A donor and its image at an impenetrable interface

Let r₁ and r₂ be the distances from z = −1 and z = 1 on the axis. An electron is kept to z > 0, with ψ = 0 on the boundary and H = −½∇² + 0.5/r₁ − 1/r₂ (its own image is neglected), in effective atomic units. Enclose E, the lowest level that is odd in y, in the continuum (y, z) plane.

Bounds are rounded outwards (lower ones down, upper ones up), as are the least and greatest ratios before they are added. Gaps come from the printed numbers.

Removing the wall and the repulsion gives E ≥ −2/9.

With ξ, η = (r₁ ± r₂)/2 and ψ = y f(ξ)g(η), 2r₁r₂(H − ε)ψ/ψ = α(ξ) + β(η), where
  αf = (1 − ξ²)f″ − 3ξf′ − (2εξ² + ξ)f,
  βg = (η² − 1)g″ + 3ηg′ + (2εη² − 3η)g.
For positive f and g that vanish at the wall, min α + min β ≥ 0 proves E ≥ ε, and max α + max β ≤ 0 proves E ≤ ε, since (H − ε)ψ/ψ then has one sign (Barta). Write ε = −p²/2. Put t = (ξ − 1)/(ξ + 1) in f and η = 1 − t in g, with derivatives in t from now on. The form f = e^(−pξ)(ξ + 1)^σ u(t), with σ = 0.5/p − 1.5, keeps α bounded. When a quotient's numerator and denominator are expanded in t^j(1 − t)^(n − j), it is a weighted mean of the ratios of their coefficients.

At p = 0.268:
  8978αu = −(8978t − 17956t² + 8978t³)u″ − (13467 − 21014.416t − 2077t²)u′ − (6039.352128 + 2842t)u,
  u = 8 + t,
  α = (−61781.817024 − 7760.936128t − 765t²)/[8978(8 + t)],
  with ratios −61781.817024/71824 ≈ −0.8602, −131324.570176/152626 ≈ −0.8604, −70307.753152/80802 ≈ −0.8701.
  βg = −(2t − t²)g″ − (3 − 3t)g′ − (3.071824 − 3.143648t + 0.071824t²)g, and a finite β needs g″(1) = 0,
  g = (1 − t)(49 − 16t + 7t² − 2t³ + 3t⁴ − 2t⁵ + t⁶) = 49 − 65t + 23t² − 9t³ + 5t⁴ − 5t⁵ + 3t⁶ − t⁷,
  β = (44.480624 − 26.812064t + 67.679488t² − 142.701632t³ + 206.994464t⁴ − 170.28176t⁵ + 53.425408t⁶ + 3.287296t⁷ − 0.071824t⁸)/(49 − 16t + 7t² − 2t³ + 3t⁴ − 2t⁵ + t⁶),
  with ratios 44.480624/49 ≈ 0.9078, 329.032928/376 ≈ 0.8751, 1125.452512/1267 ≈ 0.8883, 2191.236896/2448 ≈ 0.8951, 2683.900064/2968 ≈ 0.9043, 2136.76224/2314 ≈ 0.9234, 1055.12704/1134 ≈ 0.9304, 288/320 ≈ 0.9000, 36/40 ≈ 0.9000.
Since −0.871 + 0.875 > 0, E ≥ −0.035912.

At p = 0.265:
  5618αu = −(5618t − 11236t² + 5618t³)u″ − (8427 − 12845.08t − 1537t²)u′ − (4016.66595 + 1927t)u,
  u = 7 + t,
  α = (−36543.66165 − 4660.58595t − 390t²)/[5618(7 + t)],
  with ratios −36543.66165/39326 ≈ −0.9292, −77747.90925/84270 ≈ −0.9226, −41594.2476/44944 ≈ −0.9255.
  βg = −(2t − t²)g″ − (3 − 3t)g′ − (3.070225 − 3.14045t + 0.070225t²)g,
  g = (1 − t)(59 − 19t + 6t² + 2t³ − t⁵ + t⁶) = 59 − 78t + 25t² − 4t³ − 2t⁴ − t⁵ + 2t⁶ − t⁷,
  β = (52.856725 − 6.379175t − 48.233175t² + 60.036525t³ + 58.85955t⁴ − 135.070225t⁵ + 56.789325t⁶ + 3.210675t⁷ − 0.070225t⁸)/(59 − 19t + 6t² + 2t³ − t⁵ + t⁶),
  with ratios 52.856725/59 ≈ 0.8959, 416.474625/453 ≈ 0.9194, 1387.1009/1525 ≈ 0.9096, 2596.6514/2943 ≈ 0.8823, 3112.244175/3565 ≈ 0.8730, 2472.7752/2778 ≈ 0.8901, 1227.6292/1361 ≈ 0.9020, 336/384 ≈ 0.8750, 42/48 ≈ 0.8750.
Since −0.922 + 0.920 < 0, E ≤ −0.035112.

Polynomials fitted to flatten α and β do better, and are checked exactly. Numerical solutions guide the fits and each ε. The ranges are taken at ε ≈ E, and gaps are relative to the free level's binding 2/9 for charge 1.
degree | range of α | range of β | lower | upper | relative gap | seconds
2 | 2.3e-4 | 3.1 | −0.060 | −0.012 | 0.22 | 0.2
3 | 2.6e-5 | 0.62 | −0.0391 | −0.0300 | 0.041 | 0.1
4 | 5.3e-6 | 0.21 | −0.0372 | −0.0339 | 0.015 | 0.2
6 | 2.7e-7 | 0.0095 | −0.03554 | −0.03540 | 6.3e-4 | 0.1
8 | 2.3e-8 | 4.1e-4 | −0.0354731 | −0.0354674 | 2.6e-5 | 0.2
11 | 8.4e-10 | 3.2e-6 | −0.035470331 | −0.035470287 | 2.0e-7 | 0.2
α and β approach the separation constants −0.8975 and 0.8975 (uncertified).

Varying the nucleus's z:
nucleus's z | lower | upper
0.7 | −0.02854 | −0.02853
0.9 | −0.03281 | −0.03280
1 | −0.03548 | −0.03547
1.4 | −0.05069 | −0.05068